Stability against breakup of charges (−1, −2, +5, −1, −1) of masses (2, 2, 1.5, 1.5, 1) in a plane

Five point charges move in a continuous plane, with H = Σ pᵢ²/2mᵢ + Σᵢ<ⱼ qᵢqⱼ/rᵢⱼ and ħ = 1. Particles 1 to 5 have charges −1, −2, +5, −1, −1 and masses 2, 2, 1.5, 1.5, 1. E is the bottom of the spectrum, at zero total momentum. Labels such as 13 name groups of particles. Is there a bound state, and by how much?

All bounds are rounded outwards (lower ones down, upper ones up). Percentages come from the printed numbers and, except the first trial function's, are rounded down.

By the HVZ theorem the continuum starts at the lowest breakup into two fragments. A trial energy proves binding only against lower bounds on those. A fragment with no attraction counts as 0, and a pair with attraction −g/r and ν = 1/mᵢ + 1/mⱼ has −2g²/ν. Triples are bounded below by a verified local energy (Barta) or by their pairs, and quadruples by a splitting into triples. Upper bounds come from Gaussians or from their own breakups. Rounded outwards:
13: g = 5, ν = 7/6, energy [−42.858, −42.857]
23: g = 10, ν = 7/6, energy [−171.429, −171.428]
34: g = 5, ν = 4/3, energy −37.5
35: g = 5, ν = 5/3, energy −30
123: [−195.920, −195.259], at least 13% below its pair 23
134: [−74.627, −74.424], at least 73% below its pair 13
135: [−67.210, −67.024], at least 56% below its pair 13
234: [−191.794, −191.134], at least 11% below its pair 23
235: [−186.630, −185.979], at least 8.4% below its pair 23
345: [−61.810, −61.641], at least 64% below its pair 34
1234: [−211.213, −207.783]
1235: [−206.213, −203.737]
1345: [−93.407, −91.763]
2345: [−202.293, −199.925]

The breakups are:
fragments | their charges | energy
1234 + 5 | +1, −1 | [−211.213, −207.783]
1235 + 4 | +1, −1 | [−206.213, −203.737]
2345 + 1 | +1, −1 | [−202.293, −199.925]
123 + 45 | +2, −2 | [−195.920, −195.259]
234 + 15 | +2, −2 | [−191.794, −191.134]
235 + 14 | +2, −2 | [−186.630, −185.979]
145 + 23 | −3, +3 | [−171.429, −171.428]
1345 + 2 | +2, −2 | [−93.407, −91.763]
134 + 25 | +3, −3 | [−74.627, −74.424]
135 + 24 | +3, −3 | [−67.210, −67.024]
345 + 12 | +3, −3 | [−61.810, −61.641]
245 + 13 | −4, +4 | [−42.858, −42.857]
125 + 34 | −4, +4 | −37.5
124 + 35 | −4, +4 | −30
1245 + 3 | −5, +5 | 0
The lowest is 1234 + 5. If the lowest breakup has oppositely charged fragments, their 1/r tail binds them. Here every breakup is of that type. So the system is bound whatever a trial function gives.

A first trial function is exp(−Σ aᵢⱼrᵢⱼ²), with a₁₃ = 10, a₂₃ = 110, a₃₄ = 5.8, a₃₅ = 1.1 and the rest zero. Its kinetic energy is Σaν ≈ (10 × 7/6 + 110 × 7/6 + 5.8 × 4/3 + 1.1 × 5/3) ≈ 149.6. Each ⟨1/r⟩ is √(2π/Ω), where Ω is the pair's resistance in a network of conductances aᵢⱼ: Ω₁₂ = 0.1091, Ω₁₃ = 0.1000, Ω₁₄ = 0.2724, Ω₁₅ = 1.009, Ω₂₃ = 0.009091, Ω₂₄ = 0.1815, Ω₂₅ = 0.9182, Ω₃₄ = 0.1724, Ω₃₅ = 0.9091, Ω₄₅ = 1.082. The potential energy is 2 × 7.589 − 5 × 7.927 + 4.803 + 2.495 − 10 × 26.29 + 2 × 5.884 + 2 × 2.616 − 5 × 6.037 − 5 × 2.629 + 2.410 ≈ −304.0. The total, about −154.4, is 27% short of −211.213.

Sums of such Gaussians, with every aᵢⱼ locally optimized as a random search adds terms, under a growing cap on their widths, give in ball arithmetic the upper bounds U. Margins are relative, and rounded down.
Gaussians | U | margin below −211.213 | below −207.783 (no proof) | seconds
1 | −161.1 | −23.8% | −22.5% | 0.03
4 | −199.7 | −5.46% | −3.90% | 0.1
12 | −207.7 | −1.67% | −0.0400% | 0.6
35 | −210.525 | −0.326% | 1.31% | 1.6
100 | −211.374 | 0.0762% | 1.72% | 4.2
300 | −211.543 | 0.156% | 1.80% | 22

U first passes −211.213 with 100 Gaussians. The system is bound, by at least 0.330. A separate splitting of H into triples gives E ≥ −217.95, so the binding energy is at most 10.2.

In the last trial state (⟨1/r⟩ is rounded so as to raise the energy, and ⟨r⟩ is uncertified):
pairs | qᵢqⱼ | ⟨1/r⟩ | ⟨r⟩ | ⟨r⟩ of the pair alone
12 | +2 | 11.552 | 0.156 | –
13 | −5 | 13.793 | 0.150 | 0.117
14 | +1 | 6.9415 | 0.247 | –
15 | +1 | 4.8665 | 0.372 | –
23 | −10 | 33.757 | 0.0596 | 0.0583
24 | +2 | 9.3062 | 0.202 | –
25 | +2 | 5.9671 | 0.340 | –
34 | −5 | 10.732 | 0.198 | 0.133
35 | −5 | 6.5410 | 0.337 | 0.167
45 | +1 | 4.3661 | 0.401 | –